Frustrating spins 1/2 on a 10-site fragment of the face-centred cubic lattice

All 10 sites have spin s = 1/2. H = Σ J Sᵢ·Sⱼ over 17 bonds:
J = 1 on 1–7, 2–3, 3–7, 3–8, 4–5, 4–7, 4–8, 6–8, 7–9, 7–10, 8–9, 8–10
J = x on 1–3, 3–4, 4–6, 7–8, 9–10
As x rises from 0, bound the first point x* at which the ground state's total spin changes.

Bounds are rounded outwards (lower ones down, upper ones up), and the intercepts and slopes of the states' lines are rounded up. Percentages come from the printed bounds.

Write H = A + xB. For x ≤ 0, Lieb–Mattis applies to the sublattices {1,3,4,6,9,10} and {2,5,7,8}, of spins 6×1/2 = 3 and 4×1/2 = 2, so S = 1. Let E be the lowest energy with S = 1, and F that of the other 5 sectors. Certified diagonalization (<0.1 s) gives, at x = 0:
S | multiplets | energy ≥ | slope ⟨B⟩ ≤
0 | 42 | −4.139 | 0.588
1 | 90 | −4.471 | 0.945
2 | 75 | −3.906 | 1.069
3 | 35 | −3.092 | 1.182
4 | 9 | −0.504 | 1.208
The one sector left out has energy ≥ 2.999.

Split B into solvable pieces, with S(…) summing spins:
  0.5 S₃·S(1,4) ≥ −0.5×(1/2)×(1 + 1) = −0.5; likewise S₄·S(3,6)
  0.5 S₁·S₃ ≥ −0.5×(1/2)×(1/2 + 1) = −0.375; likewise S₄·S₆
  S₇·S₈ ≥ −(1/2)×(1/2 + 1) = −0.75
  S₉·S₁₀ ≥ −(1/2)×(1/2 + 1) = −0.75
Pairs in several pieces get their full J: 2×0.5 = 1 on 1–3, 3–4 (and pairs equivalent by symmetry). So B ≥ −2×0.5 − 2×0.375 − 0.75 − 0.75 = −3.25. By Weyl, F ≥ −4.139 − 3.25x while E's state at x = 0 gives E ≤ −4.47 + 0.945x, so x* ≥ 0.331/4.195 ≥ 0.0789.

E and F are concave, so they lie above their chords and below their states' lines ⟨A⟩ + x⟨B⟩. The spin holds while one of E's lines is under F's chords, and has changed once one of F's lines is under E's chords. A coarse scan first finds the spin changed at x = 1, so start there.
x = 1: E ≥ −3.995 with line −1.744 − 2.249x, and F ≥ −4.296 (S = 0) with line −2.435 − 1.86x.
  −4.47 + 0.945x minus F's chord is −0.331 at 0 and 0.771 at 1, so x* ≥ 1×0.331/1.102 ≥ 0.30.
  −2.435 − 1.86x minus E's chord is 2.036 at 0 and −0.3 at 1, so x* ≤ 1×2.036/2.336 ≤ 0.88.
x = 0.5: E ≥ −4.081 with line −4.356 + 0.553x, and F ≥ −3.946 (S = 0) with line −4.007 + 0.125x.
  [0, 0.5] is safe: at worst, at 0.5, −4.079 < −3.946.
  −4.356 + 0.553x minus F's chord is −0.1335 at 0.5 and 0.493 at 1, so x* ≥ 0.5 + 0.5×0.1335/0.6265 ≥ 0.60.
  −2.435 − 1.86x minus E's chord is 0.716 at 0.5 and −0.3 at 1, so x* ≤ 0.5 + 0.5×0.716/1.016 ≤ 0.86.
x = 0.7: E ≥ −3.997 with line −4.188 + 0.275x, and F ≥ −3.947 (S = 0) with line −3.851 − 0.134x.
  [0.5, 0.7] is safe: at worst, at 0.7, −3.995 < −3.947.
  −4.188 + 0.275x minus F's chord is −0.0485 at 0.7 and 0.383 at 1, so x* ≥ 0.7 + 0.3×0.0485/0.4315 ≥ 0.73.
  −2.435 − 1.86x minus E's chord is 0.26 at 0.7 and −0.3 at 1, so x* ≤ 0.7 + 0.3×0.26/0.56 ≤ 0.84.
x = 0.8: E ≥ −3.977 with line −4.067 + 0.114x, and F ≥ −3.968 (S = 0) with line −2.843 − 1.405x.
  [0.7, 0.8] is safe: at worst, at 0.8, −3.975 < −3.968.
  −4.067 + 0.114x minus F's chord is −0.0078 at 0.8 and 0.343 at 1, so x* ≥ 0.8 + 0.2×0.0078/0.3508 ≥ 0.8044.
  −2.843 − 1.405x minus E's chord is 0.01 at 0.8 and −0.253 at 1, so x* ≤ 0.8 + 0.2×0.01/0.263 ≤ 0.8077.
x = 0.81: E ≥ −3.976 with line −4.0546 + 0.0973x, and F ≥ −3.9817 (S = 0) with line −2.8238 − 1.4293x.
  −4.0546 + 0.0973x minus F's chord is −0.00876 at 0.8 and 0.005913 at 0.81, so x* ≥ 0.8 + 0.01×0.00876/0.014673 ≥ 0.8059.
  −2.8238 − 1.4293x minus E's chord is 0.00976 at 0.8 and −0.005533 at 0.81, so x* ≤ 0.8 + 0.01×0.00976/0.015293 ≤ 0.8064.

So 0.8059 ≤ x* ≤ 0.8064. The width is 0.062% of the lower end, and Weyl's bound reached 9.8% of that end. To first order in x, S = 0 would cross at (−4.139 + 4.471)/(0.945 − 0.588) ≈ 0.930. Classical spins start to cant near 0.449. Further diagonalization finds a ground state with S = 0 at x = 0.808, 1, 1.5, 2, 3, 5 and 10.